A spin-5 Bose gas with collision energies 8, 0, 3, 8, 2, 8: bounds for all particle numbers

N bosons of spin f = 5 share one spatial mode, so each has 11 states. With n_F the number of pairs of total spin F = 0, 2, 4, 6, 8, 10,
H = 8 n₀ + 3 n₄ + 8 n₆ + 2 n₈ + 8 n₁₀.
Bound the ground-state energy E_N for every N, and the energy per pair e = lim 2E_N/N².

Bounds are rounded outwards (lower ones down, upper ones up), and the certificate's constant and x_F terms down. Gaps and percentages come from the printed numbers, and pair fractions are rounded to sum to 1.

The energy per pair is linear in the fractions x_F of pairs with each F, and any condensate bounds it from above. In one Zeeman state the x_F are squared Clebsch–Gordan coefficients, and the energies are about 8 for |5⟩, 5.158 for |4⟩, 6.484 for |3⟩, 5.552 for |2⟩, 4.789 for |1⟩ and 5.356 for |0⟩. The lowest has x = (0, 25/143, 20/143, 28/187, 504/2717, 1470/4199). Among all superpositions of two Zeeman states, the following have the two lowest interior minima. The state √p |4⟩ + √(1 − p) |−1⟩ has at most (98/19) p² + 4.7892 (1 − p)² + 5.5856 p(1 − p), which is at most 3.876 at p = 0.458. The state √p |3⟩ + √(1 − p) |−2⟩ has at most (616/95) p² + 5.5520 (1 − p)² + 4.3187 p(1 − p), which is at most 4.061 at p = 11/25. Varying all 11 amplitudes gives e ≤ 3.757, with x ≈ (<10⁻³, 0.075, 0.252, 0.065, 0.398, 0.210).

For k = 1, …, 10, the rank-k multipole's square, N + 2 Σ R_k(F) n_F with the 6j symbol R_k(F) = 11{5 5 F; 5 5 k}, isn't negative. So G_k = Σ R_k(F) x_F ≥ −1/(N − 1), which tends to 0. Minimizing over the x_F under such conditions bounds e from below. Start from e ≥ 0 at x₂ = 1, and each time impose the violated one that gains most. Only the closest runners-up are named, and bounds come from the unrounded minima.
1. G₃ = (−2730 x₀ − 1232 x₂ + 805 x₄ + 1036 x₆ − 924 x₈ + 900 x₁₀)/2730 is −0.451 there. Imposing G₃ ≥ 0 gives e ≥ 1.814, at x₂ = 115/291 and x₄ = 176/291. In its place, G₈ (which was −0.45) would give 1.806, G₁ (which was −0.90) would give 1.636 and G₆ (which was −0.38) would give 1.046.
2. G₁ = (−30 x₀ − 27 x₂ − 20 x₄ − 9 x₆ + 6 x₈ + 25 x₁₀)/30 is −0.759 there. Imposing G₁ ≥ 0 gives e ≥ 3.375, at x₄ ≈ 0.355, x₈ ≈ 0.475 and x₁₀ ≈ 0.170. In its place, G₄ (which was −0.22) would give 3.292, G₈ (which was −0.083) would give 2.133 and G₇ (which was −0.047) would give 2.065.
3. G₄ = (234 x₀ + 36 x₂ − 107 x₄ + 36 x₆ + 36 x₈ + 36 x₁₀)/234 is −0.0631 there. Imposing G₄ ≥ 0 gives e ≥ 3.708, at x₂ ≈ 0.1526, x₄ ≈ 0.2517, x₈ ≈ 0.3020 and x₁₀ ≈ 0.2937. In its place, G₇ (which was −0.067) would give 3.618.
4. G₈ = (41990 x₀ − 18734 x₂ + 6460 x₄ + 14611 x₆ + 2001 x₈ + 25 x₁₀)/41990 is −0.0148 there. Imposing G₈ ≥ 0 gives e ≥ 3.720, at x₂ ≈ 0.134, x₄ ≈ 0.252, x₆ ≈ 0.015, x₈ ≈ 0.325 and x₁₀ ≈ 0.274.
All 10 now hold. As Σ x_F = 1,
8 x₀ + 3 x₄ + 8 x₆ + 2 x₈ + 8 x₁₀ ≥ 3.72 + 8.459 G₃ + 0.6066 G₁ + 6.403 G₄ + 0.7661 G₈ + 6.1765 x₀,
so for every N, 3.72 N(N − 1) − 16.2347 N ≤ 2E_N ≤ 3.757 N(N − 1). This certificate is rounded.

Unrounded, the best condensate has, for k ≤ 8, G₁ ≈ 0, G₂ ≈ 0.011, G₃ ≈ 0, G₄ ≈ 7.6×10⁻⁶, G₅ ≈ 0.23, G₆ ≈ 0.15, G₇ ≈ 0.025, G₈ ≈ 0.047. With its energy rounded up to 3.757, the excess of 0.037 over 3.72 comes from the certificate's terms (multiplier times value in the unrounded state), led by 0.7661·0.0472 for G₈ (98%). The other 2% is rounding and smaller terms.

Any q of the bosons have at least the q-particle ground energy, so that energy per pair also bounds e. It can be taken for the plain H, or after subtracting the best multiples of the G_k.
q | levels | e ≥, plain | e ≥, with G_k | gap | time
2 | 6 | 0.000 | 3.720 | 2.6% | 1 ms
3 | 18 | 1.928 | 3.720 | 2.6% | 80 ms
4 | 55 | 2.457 | 3.720 | 2.6% | 0.2 s
6 | 338 | 2.892 | 3.728 | 2.1% | 2 s
Gaps are shares of 31/6 − 3.757, the gain over the mean pair energy. So 3.728 ≤ e ≤ 3.757, with the lower bound from the row q = 6, whose own certificate isn't printed. With the energy capped at that upper bound, the linear program proves that the optimal condensate has x₀ ≤ 0.006 and a spin per boson, √(30 G₁), of at most 1.21.

At finite N, the bounds on E_N are:
N | ≥ (same certificate) | ≥ (linear program at this N) | ≤ (diagonalization) | ≤ (condensate)
5 | −3.4 | 16.6 | 26.2 | 37.6
6 | 7.0 | 28.6 | 43.4 | 56.4
8 | 39.2 | 63.2 | 88.1 | 105.2
9 | 60.8 | 86.6 | 116.5 | 135.3
12 | 148.1 | 177.8 | 220.7 | 248.0